Two bosons in a double well, in one dimension

Two bosons (ħ = m = 1) move in the continuum on the whole line, in the potential v(x) = −2 exp(−(x + 1.5)²/0.5625) − 3 exp(−(x − 1.5)²/0.5625). They have the Gaussian repulsion w(r) = 2 exp(−4r²). E is the lowest level, and E′ the second level.

Bounds, including those on v, orbital energies and Onsager's cost, are rounded outwards (lower ones down, upper ones up). Gaps come from the printed numbers.

Cutting the line at ±7 with Neumann conditions can only lower E, and v ≥ −0.001 outside. With one or two particles out there, their repulsion dropped and the rest bounded as below, the energy is at least −1.702 − 0.001 = −1.703 or −2 × 0.001 = −0.002. So a lower bound for |x| < 7 holds on the whole line, up to −1.703.

Inside the cuts, orbitals 1 to 7 have energies of at least −1.702, −0.996, −0.031, 0.040, 0.115, 0.327, 0.561. Dropping w gives E ≥ −2 × 1.702 = −3.404.

Onsager: w is positive definite, so the two particles with countercharges 0.2 and 0.7 at −1.5 and 1.5 have energy ≥ 0, self-terms included. In place of their repulsion, v gains 0.2w(|x + 1.5|) + 0.7w(|x − 1.5|), at a cost of ½(2 + 0.2² + 0.7²)w(0) + 0.14w(3) ≤ 2.531. The new levels inside the cuts give E ≥ −2 × 0.963 − 2.531 = −4.457, worse than dropping w.

A preliminary trial state gives E ≤ −2.73. Bazley's inequality w ≥ P[P(w + c)⁻¹P]⁻¹P − c holds for any projection P and shift c > 0. If P keeps the orbital products with energy under the cutoff −2.73 + c, all others stay at or above −2.73, and a finite matrix gives the bound. For the orbitals (1,1) alone, ⟨w⟩ ≈ 0.888 would become 1/0.8031 − 0.7 ≈ 0.545 at c = 0.7. The cutoff −2.03 keeps (1,1) and (1,2), where 1/(w + 0.7) ≈ [[0.803, −0.062], [−0.062, 1.413]]. From unrounded entries and orbital energies, H becomes [[−2.854, 0.055], [0.055, −2.687]], which gives −2.871. The best trial state's main configurations in the first eight orbitals have these uncertified weights.
orbitals | energy | in that matrix's lowest state | in the best trial state (hard-wall orbitals)
(1,2) | −1.702 − 0.996 = −2.698 | 0.0814 | 0.6765
(1,1) | −2 × 1.702 = −3.404 | 0.9186 | 0.3146
(1,4) | −1.702 + 0.040 = −1.662 | left out | 0.0010
(1,7) | −1.702 + 0.561 = −1.141 | left out | 0.0010
(1,6) | −1.702 + 0.327 = −1.375 | left out | 0.0010
(2,2) | −2 × 0.996 = −1.992 | left out | 0.0010
(3,3) | −2 × 0.031 = −0.062 | left out | 0.0007
all others | – | under 0.0005 | 0.0042

Rayleigh–Ritz with walls at ±7 gives upper bounds, and gaps are relative to w's effect, 0.668.
c | cutoff | Neumann states | lower | upper | gap | time
0.7 | −2.03 | 2 | −2.88 | −2.71 | 25% | 30 ms
1.5 | −1.23 | 7 | −2.782 | −2.720 | 9.3% | 40 ms
3 | 0.27 | 24 | −2.748 | −2.725 | 3.4% | 40 ms
10 | 7.27 | 144 | −2.7363 | −2.7341 | 0.33% | 60 ms
30 | 27.27 | 469 | −2.735590 | −2.735553 | 0.0055% | 0.26 s
So −2.735590 ≤ E ≤ −2.735553. Removing one particle leaves one particle in [−1.70177, −1.70176], costing 1.033783 to 1.033830.

The same method encloses the other state.
state | bound without w (inside the cuts) | main orbitals and weight | lower | upper | minus E
second level | −2.698 | (1,1), 65% | −2.56998 | −2.56985 | [0.165573, 0.165740]

Other repulsions give:
w | E | E′ − E
0.2 exp(−4r²) | [−3.31585, −3.31583] | [0.62109, 0.62112]
0.5 exp(−4r²) | [−3.18878, −3.18875] | [0.49759, 0.49764]
exp(−4r²) | [−2.99123, −2.99116] | [0.30884, 0.30893]
3 exp(−4r²) | [−2.70655, −2.70653] | [0.41203, 0.41227]